Five spins coupled to three boson modes

X and Z are Pauli matrices, a string is a product of them, and a₁, a₂ and a₃ annihilate bosons. Enclose the lowest eigenvalue E₀ of
  (a) H = Z₂Z₃ − 2Z₄Z₅ − 4X₁ − 4X₂ − 3X₃ − 3X₄ − X₅ + 4a₁†a₁ + (a₁ + a₁†)(2Z₁ + Z₂ + Z₃ + 2Z₅) + a₂†a₂ + (a₂ + a₂†)(2Z₁ + 2Z₃) + a₃†a₃ + (a₃ + a₃†)(−Z₃ − Z₄ + 2Z₅)
  (b) H = −2Z₂Z₃ + Z₄Z₅ − 2X₁ − X₂ − X₃ − X₄ − 2X₅ + 2a₁†a₁ + (a₁ + a₁†)(Z₁ + Z₂ + Z₃ + Z₅) + a₂†a₂ + (a₂ + a₂†)(−Z₁ − Z₃) + a₃†a₃ + (a₃ + a₃†)(−Z₃ − Z₄ + 2Z₅)
  (c) H = −2Z₂Z₃ − Z₄Z₅ − 2X₁ − 4X₂ − X₃ − 3X₄ − 4X₅ + a₁†a₁ + (a₁ + a₁†)(Z₁ + 2Z₂ + 2Z₃ + 2Z₅) + a₂†a₂ + (a₂ + a₂†)(−Z₁ + 2Z₃) + a₃†a₃ + (a₃ + a₃†)(Z₃ − Z₄ + 2Z₅)

Bounds are rounded outwards (lower ones down, upper ones up). Percentages come from the rounded numbers as printed.

(a) A mode of frequency ω that couples to a spin operator Q has ωa†a + (a + a†)Q = ω(a + Q/ω)†(a + Q/ω) − Q²/ω. The first term is nonnegative, and is dropped. Here Q²/ω is
  (2Z₁ + Z₂ + Z₃ + 2Z₅)²/4 = 5/2 + Z₁Z₂ + Z₁Z₃ + 2Z₁Z₅ + (1/2)Z₂Z₃ + Z₂Z₅ + Z₃Z₅, for a₁
  (2Z₁ + 2Z₃)²/1 = 8 + 8Z₁Z₃, for a₂
  (−Z₃ − Z₄ + 2Z₅)²/1 = 6 + 2Z₃Z₄ − 4Z₃Z₅ − 4Z₄Z₅, for a₃
so H ≥ −33/2 + K, with K = (1/2)Z₂Z₃ + 2Z₄Z₅ − 4X₁ − 4X₂ − 3X₃ − 3X₄ − X₅ − Z₁Z₂ − 9Z₁Z₃ − 2Z₁Z₅ − Z₂Z₅ + 3Z₃Z₅ − 2Z₃Z₄. On any set of mutually anticommuting strings P, Σ⟨P⟩² ≤ 1, because the operator Σ⟨P⟩P has the mean Σ⟨P⟩² and squares to that same number. These inequalities can be added with weights. The weighted sets
  2 × {X₂, Z₁Z₂}
  10 × {X₁, Z₁Z₃}
  3 × {X₃, Z₁Z₃}
  1 × {Z₂Z₃, X₂}
  3 × {X₄, Z₃Z₄}
  3 × {X₅, Z₁Z₅}
  2 × {X₂, Z₂Z₅}
  4 × {X₃, Z₃Z₅}
  3 × {Z₄Z₅, X₄}
add up to ⟨Z₂Z₃⟩² + 3⟨Z₄Z₅⟩² + 10⟨X₁⟩² + 5⟨X₂⟩² + 7⟨X₃⟩² + 6⟨X₄⟩² + 3⟨X₅⟩² + 2⟨Z₁Z₂⟩² + 13⟨Z₁Z₃⟩² + 3⟨Z₁Z₅⟩² + 2⟨Z₂Z₅⟩² + 4⟨Z₃Z₅⟩² + 3⟨Z₃Z₄⟩² ≤ 31. By Cauchy–Schwarz, with each squared coupling divided by its coefficient in that sum,
  ⟨K⟩² ≤ 31·((1/4)/1 + 4/3 + 16/10 + 16/5 + 9/7 + 9/6 + 1/3 + 1/2 + 81/13 + 4/3 + 1/2 + 9/4 + 4/3) = 916112/1365,
so E₀ ≥ −42.4065.

For an upper bound, give the spins (⟨Z⟩, ⟨X⟩) = (−0.96, 0.28), (0.28, 0.96), (−1, 0), (−0.8, 0.6), (1, 0), so that ⟨Q⟩ is −0.64 for a₁, −3.92 for a₂ and 3.8 for a₃. A coherent state with a = −⟨Q⟩/ω adds −⟨Q⟩²/ω, and ⟨H⟩ = 0.28·(−1) − 2·(−0.8) − 4·0.28 − 4·0.96 − 3·0.6 − 0.25·0.4096 − 15.3664 − 14.44 = −35.3488.

Hence −42.4065 ≤ E₀ ≤ −35.3488, a gap of 20% of the trial energy's depth below the mean over all spin states with no bosons (at 0).

(b) Here Q²/ω is
  (Z₁ + Z₂ + Z₃ + Z₅)²/2 = 2 + Z₁Z₂ + Z₁Z₃ + Z₁Z₅ + Z₂Z₃ + Z₂Z₅ + Z₃Z₅, for a₁
  (−Z₁ − Z₃)²/1 = 2 + 2Z₁Z₃, for a₂
  (−Z₃ − Z₄ + 2Z₅)²/1 = 6 + 2Z₃Z₄ − 4Z₃Z₅ − 4Z₄Z₅, for a₃
so H ≥ −10 + K, with K = −3Z₂Z₃ + 5Z₄Z₅ − 2X₁ − X₂ − X₃ − X₄ − 2X₅ − Z₁Z₂ − 3Z₁Z₃ − Z₁Z₅ − Z₂Z₅ + 3Z₃Z₅ − 2Z₃Z₄. The weighted sets
  1 × {X₁, Z₁Z₂}
  3 × {X₁, Z₁Z₃}
  3 × {Z₂Z₃, X₂}
  2 × {X₃, Z₃Z₄}
  1 × {X₁, Z₁Z₅}
  1 × {X₅, Z₂Z₅}
  1 × {X₃, Z₃Z₅}
  2 × {X₅, Z₃Z₅}
  3 × {Z₄Z₅, X₄}
  2 × {Z₄Z₅, X₅}
add up to 3⟨Z₂Z₃⟩² + 5⟨Z₄Z₅⟩² + 5⟨X₁⟩² + 3⟨X₂⟩² + 3⟨X₃⟩² + 3⟨X₄⟩² + 5⟨X₅⟩² + ⟨Z₁Z₂⟩² + 3⟨Z₁Z₃⟩² + ⟨Z₁Z₅⟩² + ⟨Z₂Z₅⟩² + 3⟨Z₃Z₅⟩² + 2⟨Z₃Z₄⟩² ≤ 19. By Cauchy–Schwarz,
  ⟨K⟩² ≤ 19·(9/3 + 25/5 + 4/5 + 1/3 + 1/3 + 1/3 + 4/5 + 1 + 9/3 + 1 + 1 + 9/3 + 4/2) = 2052/5,
so E₀ ≥ −30.2584.

For an upper bound, give the spins (⟨Z⟩, ⟨X⟩) = (−0.96, 0.28), (−0.96, 0.28), (−1, 0), (−1, 0), (1, 0), so that ⟨Q⟩ is −1.92 for a₁, 1.96 for a₂ and 4 for a₃. Then ⟨H⟩ = −2·(−0.96)·(−1) − 1 − 2·0.28 − 0.28 − 0.5·3.6864 − 3.8416 − 16 = −25.4448.

Hence −30.2584 ≤ E₀ ≤ −25.4448, a gap of 19% of the trial energy's depth below the mean over all spin states with no bosons (at 0).

(c) Here Q²/ω is
  (Z₁ + 2Z₂ + 2Z₃ + 2Z₅)²/1 = 13 + 4Z₁Z₂ + 4Z₁Z₃ + 4Z₁Z₅ + 8Z₂Z₃ + 8Z₂Z₅ + 8Z₃Z₅, for a₁
  (−Z₁ + 2Z₃)²/1 = 5 − 4Z₁Z₃, for a₂
  (Z₃ − Z₄ + 2Z₅)²/1 = 6 − 2Z₃Z₄ + 4Z₃Z₅ − 4Z₄Z₅, for a₃
so H ≥ −24 + K, with K = −10Z₂Z₃ + 3Z₄Z₅ − 2X₁ − 4X₂ − X₃ − 3X₄ − 4X₅ − 4Z₁Z₂ − 4Z₁Z₅ − 8Z₂Z₅ − 12Z₃Z₅ + 2Z₃Z₄. The weighted sets
  2 × {X₁, Z₁Z₂}
  5 × {Z₂Z₃, X₂}
  1 × {X₄, Z₃Z₄}
  1 × {X₁, Z₁Z₅}
  1 × {X₅, Z₁Z₅}
  2 × {X₂, Z₂Z₅}
  2 × {X₅, Z₂Z₅}
  2 × {X₃, Z₃Z₅}
  4 × {X₅, Z₃Z₅}
  2 × {Z₄Z₅, X₄}
add up to 5⟨Z₂Z₃⟩² + 2⟨Z₄Z₅⟩² + 3⟨X₁⟩² + 7⟨X₂⟩² + 2⟨X₃⟩² + 3⟨X₄⟩² + 7⟨X₅⟩² + 2⟨Z₁Z₂⟩² + 2⟨Z₁Z₅⟩² + 4⟨Z₂Z₅⟩² + 6⟨Z₃Z₅⟩² + ⟨Z₃Z₄⟩² ≤ 22. By Cauchy–Schwarz,
  ⟨K⟩² ≤ 22·(100/5 + 9/2 + 4/3 + 16/7 + 1/2 + 9/3 + 16/7 + 16/2 + 16/2 + 64/4 + 144/6 + 4) = 43384/21,
so E₀ ≥ −69.4523.

For an upper bound, give the spins (⟨Z⟩, ⟨X⟩) = (−0.96, 0.28), (−1, 0), (−1, 0), (0.96, 0.28), (−1, 0), so that ⟨Q⟩ is −6.96 for a₁, −1.04 for a₂ and −3.96 for a₃. Then ⟨H⟩ = −2·(−1)·(−1) − 0.96·(−1) − 2·0.28 − 3·0.28 − 48.4416 − 1.0816 − 15.6816 = −67.6448.

Hence −69.4523 ≤ E₀ ≤ −67.6448, a gap of 2.7% of the trial energy's depth below the mean over all spin states with no bosons (at 0).